Slowest relaxation of a stirred mixture of 5 species

N particles react by
A + B ⇌ 2B, k = 6 forward, 2 back
A + C ⇌ B + C, k = 9 forward, 3 back
A + D ⇌ A + E, k = 1 forward, 3 back
A + E ⇌ B + E, k = 6 forward, 2 back
B + D ⇌ B + E, k = 2 forward, 6 back
C + D ⇌ C + E, k = 1 forward, 3 back
2D ⇌ D + E, k = 2 forward, 6 back
at rates k·nn′/N, or k·n(n − 1)/N for like reactants. Bound the master equation's least nonzero decay rate Δ, over all compositions, as N → ∞.

All bounds are rounded outwards (lower ones down, upper ones up). The percentage width comes from the printed bounds.

Write dp/dt = −Hp/N. Detailed balance holds at A:B:C:D:E = 1:3:1:3:1, so H is similar to a sum of positive terms hᵢⱼ, one for each pair of particles. It conserves n(C) and n(D) + n(E). Two particles: H = [[6,−4], [−6,4]] on AB,BB; H = [[9,−3], [−9,3]] on AC,BC; H = [[1,−3,0,0], [−1,9,0,−2], [0,0,2,−6], [0,−6,−2,8]] on AD,AE,BD,BE; H = [[1,−3], [−1,3]] on CD,CE; H = [[4,−6], [−4,6]] on DD,DE; and H = 0 on any other pair. So a pair term has norm at most 12.657.

Upper bounds. The fractions obey a′ = −6ab − 9ac − 6ae + 2b² + 3bc + 2be, b′ = 6ab + 9ac + 6ae − 2b² − 3bc − 2be, c′ = 0, d′ = −ad + 3ae − 2bd + 6be − cd + 3ce − 2d² + 6de, e′ = ad − 3ae + 2bd − 6be + cd − 3ce + 2d² − 6de. Near an equilibrium, linear observables are eigenfunctions up to an error of order 1/√N, so each nonzero eigenvalue x of the linearized dynamics is at least Δ. Among the species present, its matrix is minus the Jacobian. For absent species it is instead minus the rate matrix of one such particle in that background, which counts as lost when a reaction leaves two of them. A search for equilibria with low x gave these examples. By composition A:B:C:D:E,
1:0:0:0:0 has [[0,0,0,0,0], [0,6,0,0,0], [0,0,9,0,0], [0,0,0,1,−3], [0,0,0,−1,9]], x(x − 6)(x − 9)(x² − 10x + 6) = 0, so Δ ≤ 5 − √19 ≤ 0.6412.
0:0:0:0:1 has [[9,−2,0,0,0], [−6,8,0,0,0], [0,0,3,0,0], [0,0,0,6,0], [0,0,0,0,0]], x(x − 3)(x − 5)(x − 6)(x − 12) = 0, so Δ ≤ 3.
0:0:0:3:1 has [[3,−1,0,0,0], [−3,1,0,0,0], [0,0,0,0,0], [0,0,0,3,−9], [0,0,0,−3,9]]/2, x³(x − 2)(x − 6) = 0, so Δ ≤ 2.
0:0:1:18:6 has [[45,−15,0,0,0], [−45,15,0,0,0], [0,0,0,0,0], [0,0,0,37,−111], [0,0,0,−37,111]]/25, x³(5x − 12)(25x − 148) = 0, so Δ ≤ 12/5.
1:3:0:18:6 has [[54,−18,0,0,0], [−54,18,0,0,0], [0,0,0,0,0], [0,0,0,43,−129], [0,0,0,−43,129]]/28, x³(7x − 18)(7x − 43) = 0, so Δ ≤ 18/7.
6:18:1:108:36 has [[333,−111,0,0,0], [−333,111,0,0,0], [0,0,0,0,0], [0,0,0,259,−777], [0,0,0,−259,777]]/169, x³(169x − 444)(169x − 1036) = 0, so Δ ≤ 444/169.

Lower bounds. H² sums products of pair terms that coincide (≥ 0), share one particle (T) or are disjoint (R ≥ 0). If T + tR ≥ κH for n particles and some fixed t, averaging over the n-subsets of N particles gives T + tR(n − 3)/(N − 3) ≥ κH(N − 2)/(n − 2). For large N the left side is at most H², so Δ ≥ κ/(n − 2). For n = 3, κ is the least generalized eigenvalue away from the zero mode. On the classes of connected states on which H acts, leaving out repeated spectra:
AAB,ABB,BBB: H = [[12,−4,0], [−12,16,−12], [0,−12,12]], T = [[72,−72,48], [−216,288,−216], [144,−216,168]], (κ − 2)(κ − 18) = 0, κ = 2
AAC,ABC,BBC: H = [[18,−3,0], [−18,18,−10], [0,−15,10]], T = [[162,−72,30], [−432,324,−168], [270,−252,138]], 5κ² − 114κ + 396 = 0, κ = (57 − 3√141)/5
AAD,AAE,ABD,ABE,BBD,BBE: H = [[2,−6,0,0,0,0], [−2,18,0,−2,0,0], [0,0,9,−9,−4,0], [0,−12,−3,23,0,−8], [0,0,−6,0,8,−12], [0,0,0,−12,−4,20]], T = [[8,−60,0,6,0,0], [−20,168,2,−48,0,16], [0,36,52,−198,−28,108], [12,−288,−66,432,36,−236], [0,0,−42,162,64,−216], [0,144,54,−354,−72,328]], 33κ⁵ − 1330κ⁴ + 16394κ³ − 73904κ² + 88372κ + 34680 = 0, κ = −0.3077
ACC,BCC: H = [[18,−6], [−18,6]], T = [[216,−72], [−216,72]], κ = 12
ACD,ACE,BCD,BCE: H = [[11,−6,−3,0], [−2,21,0,−5], [−9,0,6,−9], [0,−15,−3,14]], T = [[44,−150,−15,51], [−50,312,17,−105], [−45,153,34,−108], [51,−315,−36,162]], 249κ³ − 5908κ² + 31042κ − 38736 = 0, κ = 1.846
ADD,ADE,AEE,BDD,BDE,BEE: H = [[6,−9,0,0,0,0], [−6,16,−6,0,−2,0], [0,−1,18,0,0,−4], [0,0,0,8,−12,0], [0,−6,0,−8,16,−12], [0,0,−12,0,−2,16]], T = [[42,−108,54,0,12,0], [−72,168,−144,8,−30,36], [6,−24,186,0,6,−68], [0,36,0,88,−168,144], [24,−90,108,−112,224,−264], [0,18,−204,16,−44,152]], 11κ⁵ − 401κ⁴ + 4716κ³ − 16744κ² − 22940κ + 105276 = 0, κ = −2.301
CCD,CCE: H = [[2,−6], [−2,6]], T = [[8,−24], [−8,24]], κ = 4
CDD,CDE,CEE: H = [[6,−9,0], [−6,10,−6], [0,−1,6]], T = [[42,−72,54], [−48,84,−72], [6,−12,18]], κ² − 10κ + 12 = 0, κ = 5 − √13
That proves nothing.
For n = 4, t = 1, κ is the least generalized eigenvalue away from the zero mode. On the worst classes of connected states on which H acts, leaving out repeated spectra:
the 8 states connected to AAAD: κ = 0.2580
the 9 states connected to AADD: κ = −0.9507
ACDD,ACDE,ACEE,BCDD,BCDE,BCEE: H = [[17,−12,0,−3,0,0], [−8,29,−12,0,−5,0], [0,−2,33,0,0,−7], [−9,0,0,13,−15,0], [0,−15,0,−10,23,−18], [0,0,−21,0,−3,25]], T + R = [[248,−450,144,−54,99,0], [−300,752,−660,66,−190,162], [16,−110,936,0,27,−302], [−162,297,0,230,−408,270], [198,−570,486,−272,592,−720], [0,81,−906,30,−120,590]], κ = 4.055
the 8 states connected to ADDD: κ = −1.445
CDDD,CDDE,CDEE,CEEE: H = [[15,−15,0,0], [−15,21,−18,0], [0,−6,19,−9], [0,0,−1,9]], T + R = [[318,−408,270,0], [−408,594,−576,162], [90,−192,330,−216], [0,6,−24,54]], 5κ³ − 216κ² + 2272κ − 5568 = 0, κ = 3.551
That proves nothing.

Lower bounds on Δ as n grows. Knabe's version uses only the n-particle gap ε and the pair term's norm, and the other columns are κ/(n − 2):
n | largest matrix | gap ε of H ≥ | Knabe (ε − 12.657)/(n − 2) | t = 0 | t = 1 | t = 100 | seconds
3 | 6 | 1.309 | none | fails (≈ −2.3) | fails (≈ −2.3) | fails (≈ −2.3) | 0.04
4 | 9 | 1.902 | none | fails (≈ −1.2) | fails (≈ −0.72) | 0.483 | 0.07
5 | 12 | 2.525 | none | fails (≈ −0.52) | fails (≈ −0.0054) | 0.607 | 0.08
7 | 20 | 3.803 | none | 0.0173 | 0.467 | 0.6355 | 0.3
10 | 36 | 5.729 | none | 0.333 | 0.536 | 0.6385 | 0.6
15 | 72 | 8.936 | none | 0.526 | 0.578 | 0.6396 | 2

So 0.6396 ≤ Δ ≤ 0.6412, a width of 0.25% of the upper bound. A worst state (uncertified) at n = 15, t = 100 has mean composition 93:≈0:≈0:7:<1%, against 100:0:0:0:0% for the best equilibrium above.